Stability against breakup of charges (−1, −3, +1, +3) of masses (3, 3, 2, 1) in a plane

Four point charges move in a continuous plane, with H = Σ pᵢ²/2mᵢ + Σᵢ<ⱼ qᵢqⱼ/rᵢⱼ and ħ = 1. Particles 1 to 4 have charges −1, −3, +1, +3 and masses 3, 3, 2, 1. E is the bottom of the spectrum, at zero total momentum. Labels such as 13 name groups of particles. Is there a bound state, and by how much?

All bounds are rounded outwards (lower ones down, upper ones up), with T and the required −V rounded up. Percentages come from the printed numbers and, except the first trial function's, are rounded down.

By the HVZ theorem the continuum starts at the lowest breakup into two fragments. A trial energy proves binding only against lower bounds on those. A fragment with no attraction counts as 0, and a pair with attraction −g/r and ν = 1/mᵢ + 1/mⱼ has −2g²/ν. Triples are bounded below by a verified local energy (Barta) or by their pairs. Upper bounds come from Gaussians or from their own breakups. Rounded outwards:
13: g = 1, ν = 5/6, energy −2.4
14: g = 3, ν = 4/3, energy −13.5
23: g = 3, ν = 5/6, energy −21.6
24: g = 9, ν = 4/3, energy −121.5
123: [−21.631, −21.600], not shown to be below its pair 23
124: [−122.057, −121.500], not shown to be below its pair 24
134: [−13.523, −13.500], not shown to be below its pair 14
234: [−121.854, −121.500], not shown to be below its pair 24

The breakups are:
fragments | their charges | energy
13 + 24 | 0, 0 | −123.9
234 + 1 | +1, −1 | [−121.854, −121.500]
124 + 3 | −1, +1 | [−122.057, −121.500]
14 + 23 | +2, −2 | −35.1
123 + 4 | −3, +3 | [−21.631, −21.600]
134 + 2 | +3, −3 | [−13.523, −13.500]
12 + 34 | −4, +4 | 0
The lowest is 13 + 24.

A first trial function is exp(−Σ aᵢⱼrᵢⱼ²), with a₁₃ = 2.2, a₁₄ = 0.054, a₂₃ = 0.14, a₂₄ = 72 and the rest zero. Its kinetic energy is Σaν ≈ (2.2 × 5/6 + 0.054 × 4/3 + 0.14 × 5/6 + 72 × 4/3) ≈ 98.0. Each ⟨1/r⟩ is √(2π/Ω), where Ω is the pair's resistance in a network of conductances aᵢⱼ: Ω₁₂ = 5.388, Ω₁₃ = 0.4466, Ω₁₄ = 5.394, Ω₂₃ = 5.190, Ω₂₄ = 0.01388, Ω₃₄ = 5.197. The potential energy is 3 × 1.080 − 3.751 − 3 × 1.079 − 3 × 1.100 − 9 × 21.28 + 3 × 1.100 ≈ −195.3. The total, about −97.3, is 21% short of −123.900.

Sums of such Gaussians, with every aᵢⱼ locally optimized as a random search adds terms, under a growing cap on their widths, give in ball arithmetic the upper bounds U. Margins are relative, and rounded down.
Gaussians | U | margin below −123.900 | seconds
1 | −97.3 | −21.5% | 0.04
3 | −121.7 | −1.78% | 0.2
8 | −123.5 | −0.323% | 0.4
20 | −123.837 | −0.0509% | 0.9
60 | −123.973 | 0.0589% | 1.8
200 | −124.007 | 0.0863% | 7.0

U first passes −123.900 with 60 Gaussians. The system is bound, by at least 0.107. A separate splitting of H into triples gives E ≥ −126.03, so the binding energy is at most 2.13.

In the last trial state (⟨1/r⟩ is rounded so as to raise the energy, and ⟨r⟩ is uncertified):
pairs | qᵢqⱼ | ⟨1/r⟩ | ⟨r⟩ | ⟨r⟩ of the pair alone
12 | +3 | 2.1330 | 0.959 | –
13 | −1 | 4.8572 | 0.408 | 0.417
14 | −3 | 2.2582 | 0.960 | 0.222
23 | −3 | 2.4668 | 0.967 | 0.139
24 | −9 | 26.900 | 0.0745 | 0.0741
34 | +3 | 2.2401 | 0.971 | –
Its potential energy is thus V ≤ −248.01, and its kinetic energy is found to be T ≤ 3.3141/m₁ + 91.416/m₂ + 3.4686/m₃ + 90.697/m₄. For other masses the same state, best dilated, gives E ≤ −V²/(4T). That proves binding if it's below each breakup whose fragments don't have opposite charges, since a 1/r tail binds any that do. For example:
change | T | E ≤ | those breakups ≥ | verdict
m₂ × 0.5 | 154.48 | −99.54 | −99.60 (13 + 24) | undecided
m₂ × 0.9 | 127.40 | −120.70 | −120.62 (13 + 24) | bound
m₂ × 1.1 | 121.24 | −126.83 | −126.73 (13 + 24) | bound
m₂ × 2 | 108.78 | −141.36 | −141.26 (13 + 24) | bound
m₃ × 0.5 | 125.75 | −122.28 | −123.00 (13 + 24) | undecided
m₃ × 0.9 | 124.21 | −123.80 | −123.75 (13 + 24) | bound
m₃ × 1.1 | 123.86 | −124.15 | −124.04 (13 + 24) | bound
m₃ × 2 | 123.15 | −124.86 | −124.93 (13 + 24) | undecided
m₄ × 0.5 | 214.71 | −71.61 | −71.83 (13 + 24) | undecided
m₄ × 0.9 | 134.09 | −114.67 | −114.56 (13 + 24) | bound
m₄ × 1.1 | 115.77 | −132.82 | −132.80 (13 + 24) | bound
m₄ × 2 | 78.660 | −195.48 | −196.80 (13 + 24) | undecided
At the original masses it's enough that −V ≥ 247.91 > √(4 × 124.01 × 123.900). The repulsions add up to at most 13.12 and can only raise thresholds, so they could all be 0.76% stronger.